Anharmonic zero-point energy of the chlorodifluoromethyl radical

In dimensionless normal coordinates q ∈ ℝ⁶, without rotational and Coriolis terms, model the chlorodifluoromethyl radical (SMILES F[C](F)Cl) by H = Σωᵢ(pᵢ² + qᵢ²)/2 + V₃ + V₄ + 0.15Σqᵢ⁶, with pᵢ = −i∂ᵢ. In cm⁻¹, ω₁ = 1205 (C–F stretch), ω₂ = 1149 (C–F stretch), ω₃ = 744 (C–Cl stretch), ω₄ = 594 (bend), ω₅ = 418 (bend) and ω₆ = 362 (bend), and

V₃ = −184q₁²q₂ − 32q₁²q₃ − 35q₁q₃q₆ − 33q₂³ − 51q₂²q₃ − 28q₂²q₄ + 55q₂q₃² − 48q₂q₃q₄ − 15q₃³ − 26q₃²q₄ − 37q₃²q₅ − 27q₃q₅² − 9.7q₄³ − 16q₅q₆²,
V₄ = 3.8q₁⁴ + 24q₁²q₂² − 6.4q₁²q₃² − 6.3q₁²q₄² − 3.3q₁²q₅² − 3.1q₁²q₆² + 0.79q₂⁴ − 0.52q₂²q₃² − 2.4q₂²q₄² − 0.88q₂²q₅² − 4q₂²q₆² + 0.67q₃⁴ − 2.5q₃²q₄² + 2.7q₃²q₅² − 0.47q₃²q₆² + 0.36q₄⁴ + 1.2q₄²q₅² + 0.28q₅⁴ + 0.43q₅²q₆² + 0.27q₆⁴.

These are the leading terms, rounded, of a fit to B3LYP/def2-TZVPP gradients, and the sextic wall is added by hand. Bound the lowest eigenvalue E. All claims are about this model, not about experiment.

Bounds, including any figure marked "at least", are rounded outwards (lower ones down, upper ones up), and the threshold for t is rounded up. Widths and percentages come from the printed numbers.

The wall is needed. Without it, the potential along q = t(0, 1, 0, 1, 0, 0) is 871.5t² − 70.7t³ − 1.25t⁴, negative beyond t = 10.5, so a wave packet moved out there has arbitrarily low energy.

The harmonic ground state has energy 2236, plus ¾(3.8 + 0.79 + 0.67 + 0.36 + 0.28 + 0.27) + ¼(24 − 6.4 − 6.3 − 3.3 − 3.1 − 0.52 − 2.4 − 0.88 − 4 − 2.5 + 2.7 − 0.47 + 1.2 + 0.43) = 4.2425 from V₄ and 1.6875 from the wall. So E ≤ 2241.93. At second order, V₃'s mean slopes lower this by 114²/2298 + 77.5²/1488 + 41.55²/1188 + 26.5²/836 = 11.985, and its three-quantum states by 3.994 (2.378 from q₁²q₂). The result, 2225.951, is no bound.

For polynomials Wᵢ(q), ‖(∂ᵢ + Wᵢ)ψ‖² ≥ 0 says that pᵢ² ≥ ∂ᵢWᵢ − Wᵢ². So E ≥ L if the potential plus Σωᵢ(∂ᵢWᵢ − Wᵢ²)/2 − L is a sum of squares. A semidefinite program finds W and Gram matrices of sizes 50 and 34, which are then made exact and checked. The slack is the distance from L to the best upper bound, 2225.84, relative to the 16.1 by which the harmonic state lies above that.

terms in Wᵢ | coefficients | L | slack | time
linear | 24 | 1547.7 | 4210% | 1.2 s
linear, and qᵢ², qᵢ³ | 34 | 1972.3 | 1570% | 0.98 s
any quadratic (without qᵢ³) | 92 | 2157.1 | 427% | 1.1 s
cubic in qᵢ and one other mode | 132 | 2198.6 | 169% | 1.3 s
any cubic | 268 | 2224.3 | 9.6% | 3.3 s

Ritz's method gives E ≤ 2229.92 with up to 2 quanta (28 states), 2225.87 with up to 4 quanta (210 states) and 2225.84 with up to 6 quanta (924 states). Up to 10 quanta change none of these digits.

The last certificate's largest terms are

W₁ ≈ 0.997q₁ − 0.107q₁q₂ − 0.016q₃q₆ − 0.014q₁q₃
W₂ ≈ 0.995q₂ − 0.07 − 0.047q₁² − 0.029q₂q₃
W₃ ≈ 0.998q₃ − 0.064 + 0.042q₂q₃ − 0.039q₃q₅
W₄ ≈ 0.998q₄ − 0.046 − 0.02q₂q₃ − 0.016q₄²
W₅ ≈ 0.999q₅ − 0.049 − 0.034q₃q₅ − 0.019q₃²
W₆ ≈ 0.999q₆ − 0.027q₅q₆ − 0.013q₁q₃ − 0.008q₁q₂

To first order, −184q₁²q₂ calls for 2·(−184)/3559 = −0.10 as the coefficient of q₁q₂ in W₁; the optimum has −0.11. The dual program is a relaxation: it minimizes the energy over moments of q that obey just these inequalities. The next table gives the fall in L when one Wᵢ alone is kept linear, and uncertified moments for linear W / cubic W / the best Ritz state.

mode | loss | ⟨q⟩ | ⟨q²⟩ | ⟨q⁴⟩
1 (1205) | 91 | 0 | 0.783 / 0.509 / 0.508 | 20.57 / 0.70 / 0.78
2 (1149) | 46 | 0.053 / 0.100 / 0.100 | 0.797 / 0.519 / 0.517 | 12.76 / 0.77 / 0.81
3 (744) | 21 | 0.126 / 0.108 / 0.108 | 1.094 / 0.519 / 0.518 | 27.08 / 0.81 / 0.81
4 (594) | 7.9 | 0.100 / 0.074 / 0.074 | 0.859 / 0.511 / 0.510 | 18.89 / 0.79 / 0.78
5 (418) | 0.33 | 0.097 / 0.066 / 0.066 | 0.741 / 0.507 / 0.506 | 9.45 / 0.77 / 0.77
6 (362) | 0.29 | 0 | 0.737 / 0.505 / 0.504 | 11.72 / 0.77 / 0.76

Of the first row's slack, the second row (one-mode terms) removes 63%, and the fourth (those and pairs of modes) 96%. For this model of the chlorodifluoromethyl radical, 2224.3 ≤ E ≤ 2225.84, a width of 0.069% of E. The harmonic value 2236 is too high by at least 10, and the second-order one is too high by at least 0.11. With the wall raised from 0.15, the same methods give [2226.8, 2229.4] (width 2.6) at 0.45 and [2234.3, 2241.2] (width 6.9) at 1.5.

Gaps and ratios use the printed bounds unless stated. Intermediate decimals and uncertified values are each rounded from full precision. The final lower bound is the row 'any cubic', and needs its whole certificate, not just the terms printed.